A renormalized lower bound for a spin-½ chain with XX, XZ and YY terms

Each site n ∈ ℤ has a spin ½, with Pauli matrices Xₙ, Yₙ, Zₙ, and

H = Σₙ [−XₙXₙ₊₁ − 0.5 XₙZₙ₊₁ − YₙYₙ₊₁].

Bound the ground-state energy per site, e, by consistent marginals that a matrix-product tensor compresses.

Bounds are rounded outwards (lower ones down, upper ones up). Gaps come from the printed numbers.

Take the matrix-product state with A(↑) = [[−6, 4], [−4, −1]] and A(↓) = [[7, 3], [−3, 2]]. On the entries 11, 12, 22 of a symmetric M, its transfer map M → ΣAMAᵀ is [[85, −6, 25], [3, −5, 2], [25, −4, 5]], with leading eigenvalue 91.93. Contracting with the left and right fixed points [[0.778, −0.029], [−0.029, 0.222]] and [[0.778, 0.029], [0.029, 0.222]] (shown rounded) gives ⟨XₙXₙ₊₁⟩ = 0.6730, ⟨XₙZₙ₊₁⟩ = 0.2295 and ⟨YₙYₙ₊₁⟩ = 0.5258, so e ≤ −1.3135. Bond dimension χ = 48 gives e ≤ −1.33739. The best product state found has −1.05902, which puts the correlation energy at about 0.27837. Gaps to −1.33739, in brackets below, are fractions of that.

Minimizing the energy over density matrices of a window whose left and right marginals agree gives e ≥ −2.119 on 2 sites (281%), −1.487 on 3 (54%), −1.487 on 4 (54%), −1.400 on 5 (22%), −1.400 on 6 (22%) and −1.372 on 7 (12%), the last in 2 s.

Beyond six sites, keep only ω = (1⊗W⊗1)ρ(1⊗W⊗1)ᵀ, of side 4χ², where W sends the inner spins to the product of their matrices: ↑↑ → [[20, −28], [28, −15]], ↑↓ → [[−54, −10], [−25, −14]], ↓↑ → [[−54, 25], [10, −14]], ↓↓ → [[40, 27], [−27, −5]], and so on. If R and L multiply in one more spin's matrix on the right and on the left, the next length's ω′ ⪰ 0 has tr_right ω′ = (1⊗R)ω(1⊗R)ᵀ and tr_left ω′ = (L⊗1)ω(L⊗1)ᵀ. The true state meets all these conditions whatever the tensor, so each entry below is a lower bound on e. A column ends when it stalls, closes the gap or reaches a preset length.

sites | side of ρ | the tensor above | a χ = 3 tensor with energy −1.3317 | a χ = 4 tensor with energy −1.3351
8 | 256 | −1.372 (12%), 0.1 s | −1.372 (12%), 0.4 s | −1.372 (12%), 2 s
12 | 4096 | −1.363 (9.2%), 0.2 s | −1.353 (5.6%), 1 s | −1.353 (5.6%), 9 s
16 | 65536 | −1.362 (8.8%), 0.3 s | −1.348 (3.8%), 2 s | −1.3459 (3.1%), 16 s
24 | 2²⁴ | −1.361 (8.5%), 0.5 s | −1.3451 (2.8%), 3 s | −1.3423 (1.8%), 31 s
32 | 2³² | not run | −1.3448 (2.7%), 4 s | not run

Compression leaves a gap of 0.00491 at best in this table, 7.0 times smaller than the 0.03461 of seven full sites. A random χ = 2 tensor gives −1.392 (20%) on 12 sites. Altogether −1.3423 ≤ e ≤ −1.33739. The lower bound comes from the table's entry for 24 sites and χ = 4, and the upper from the state with χ = 48, by separate certificates that are not printed.

uncertified mean | optimum on 24 sites, χ = 4 | a trial state of large χ
XₙXₙ₊₁ | 0.6225 | 0.6394
XₙZₙ₊₁ | 0.2465 | 0.2492
YₙYₙ₊₁ | 0.5964 | 0.5734